An off-centre donor in a parabolic well and a parallel magnetic field

The confinement has ω_x = 1, and B = 0.25 lies along z. In effective atomic units and without spin, H = ½(p + A)² + ½(x − 0.5)² − 1/r, with A = (0, 0.25x, 0). Enclose E, the lowest level with even parity under z → −z, in the 3D continuum.

Bounds, including intermediate ones, are rounded outwards (lower ones down, upper ones up). Gaps and percentages come from the printed numbers.

Expanded, H = H₀ − 1/r with H₀ = ½p² + 0.53125x² − ½x + 0.25x p_y + 0.125. Its normal modes have Ω⁴ − 1.0625Ω² = 0, or Ω = 0 and 1.0308, and motion along z is free. So its spectrum in the sector starts at E₀ ≈ 0.5154.

By the diamagnetic inequality, 0.425(p + A)² − 1/r ≥ −0.5/0.85. The rest of H is at least 0.1945, so E ≥ −0.3938. Giving 0.39p² to the attraction puts its level n = 1 at −0.5/0.78. Then H₀ − 0.39p² has Ω⁴ − 0.23375Ω² = 0, or Ω = 0 and 0.4835; and a classical minimum of −39/1096, so it's at least 0.2061. Together, E ≥ −0.4350. From above, the trial function e^(−λr) with nℓ, m = 1s, 0 has ⟨H⟩ = 0.5λ² − λ + 0.125 + 0.53125/λ², and λ = 1.4 gives E ≤ −0.0239.

To prove E ≥ ε, show that H − ε has no negative eigenvalue. For a share t of the kinetic energy, write H − ε = [t(p² + λ²)/2 − 1/r] + W. The bracket is diagonal in the Sturmians, which are Coulomb functions with the common exponent λ and ⟨1/r⟩ = 1. Its entries are tλn − 1, with n = radial nodes + ℓ + 1, so only the first few are negative. If W ≥ 0, then W ≥ WP(PWP)⁻¹PW for any projector P (Aronszajn), and with P on a few Sturmians that leaves a finite matrix. For one function φ, with w = ⟨s, Wφ⟩ on each Sturmian s, the determinant changes sign, so that one negative eigenvalue is lifted, if ⟨φ, Wφ⟩ + Σw²/(tλn − 1) < 0. Sturmians left out of a table have w = 0.

Take t = 0.41, λ = 1.8 and ε = −0.275. Then H₀ − 0.205p² has Ω⁴ − 0.626875Ω² = 0, or Ω = 0 and 0.791754; and a classical minimum of −0.00567553, so it's at least 0.39020. That is at least ε + tλ²/2 = 0.3892, so W ≥ 0. For the single Sturmian φ with nℓ, m = 1s, 0,
  Wφ = [1.062/r − 1.22 + 0.53125x² − ½x + 0.25x p_y]φ.
The table has each operator's element between s and φ at λ = 1. By scaling, w is their sum with the weights −1.22/1.8 ≈ −0.67778, 0.53125/1.8³ ≈ 0.091092, −0.5/1.8² ≈ −0.15432 and 0.25/1.8 ≈ 0.13889, plus 1.062 for s = φ.
s (nℓ, m) | overlap | x² | x | x p_y | w | tλn − 1 | w²/(tλn − 1)
1s, 0 | 1 | 1 | 0 | 0 | 0.4753 | −0.262 | −0.8623
2s, 0 | −√2/2 | −3√2/2 | 0 | 0 | 0.2860 | 0.476 | 0.1718
2p, 1 | 0 | 0 | −1 | 0 | 0.1543 | 0.476 | 0.05002
2p, −1 | 0 | 0 | 1 | 0 | −0.1543 | 0.476 | 0.05002
3s, 0 | 0 | √3 | 0 | 0 | 0.1578 | 1.214 | 0.02051
3p, 1 | 0 | 0 | 1/2 | 0 | −0.07716 | 1.214 | 0.004904
3p, −1 | 0 | 0 | −1/2 | 0 | 0.07716 | 1.214 | 0.004904
3d, 2 | 0 | 3/2 | 0 | 1/2 | 0.2061 | 1.214 | 0.03499
3d, 0 | 0 | −√6/2 | 0 | 0 | −0.1116 | 1.214 | 0.01026
3d, −2 | 0 | 3/2 | 0 | −1/2 | 0.06719 | 1.214 | 0.0037
4s, 0 | 0 | −1/2 | 0 | 0 | −0.04555 | 1.952 | 0.0011
4d, 2 | 0 | −√6/4 | 0 | 0 | −0.05578 | 1.952 | 0.0016
4d, 0 | 0 | 1/2 | 0 | 0 | 0.04555 | 1.952 | 0.0011
4d, −2 | 0 | −√6/4 | 0 | 0 | −0.05578 | 1.952 | 0.0016
The last column and ⟨φ, Wφ⟩ = 0.4753 add up to −0.030 < 0. That lifts the bracket's only negative entry, so E ≥ −0.275.

Now P takes all Sturmians with n ≤ N. The upper bound is Rayleigh–Ritz's in the same shells, with its own λ, and both are checked in interval arithmetic.
N | functions | λ | t | lower | upper | gap/binding | seconds, given λ
1 | 1 | 1.7 | 0.44 | −0.263 | −0.02 | 0.35 | 0.01
2 | 4 | 1.3 | 0.62 | −0.221 | −0.118 | 0.15 | 0.01
3 | 10 | 1.5 | 0.49 | −0.208 | −0.160 | 0.069 | 0.02
5 | 35 | 2 | 0.3 | −0.1878 | −0.1795 | 0.012 | 0.02
7 | 84 | 2 | 0.3 | −0.18345 | −0.18217 | 0.0018 | 0.05
10 | 220 | 2.5 | 0.2 | −0.182691 | −0.182596 | 1.4e-4 | 0.2
14 | 560 | 3 | 0.146 | −0.1826244 | −0.1826197 | 6.7e-6 | 4
With E₀ ≈ 0.515388203, the binding energy obeys 0.6980079 ≤ E₀ − E ≤ 0.6980127, and relative gaps use its lower end. The earlier lower bounds fall short of the best upper one by 30% (diamagnetic inequality), 36% (shared kinetic energy) and 13% (one-function projection).

Perturbation theory from −1/2 adds 0.65625 at first order, and −1.011 (ℓ = 0), −0.5625 (ℓ = 1) and −1469/1536 (ℓ = 2) at second order. Its total, −2.37, is below the best lower bound by 313% of the binding energy.

Keeping only the lowest angular momenta, at N = 10 and the same λ, with t searched afresh:
max ℓ | its weight in ψ at N = 14 (uncertified) | lower | upper
0 | 0.9208 | −0.30 | −0.05
1 | 0.0487 | −0.225 | −0.135
2 | 0.0246 | −0.198 | −0.168
3 | 0.0038 | −0.1879 | −0.1775
4 | 0.0015 | −0.1853 | −0.1806

The best Ritz function's moments (uncertified), with the first trial's in brackets, are ⟨1/r⟩ ≈ 1.16 (1.40), ⟨x²⟩ ≈ 0.468 (0.510), ⟨y²⟩ ≈ 0.783 (0.510), ⟨z²⟩ ≈ 0.796 (0.510), ⟨x⟩ ≈ 0.285 (0) and ⟨L_z⟩ ≈ 0.0103 (0).

Varying the offset, which leaves E₀ the same:
offset | binding at least | at most
0.05 | 0.75322 | 0.75324
0.3 | 0.73326 | 0.73329
0.5 | 0.69800 | 0.69802
0.65 | 0.66181 | 0.66185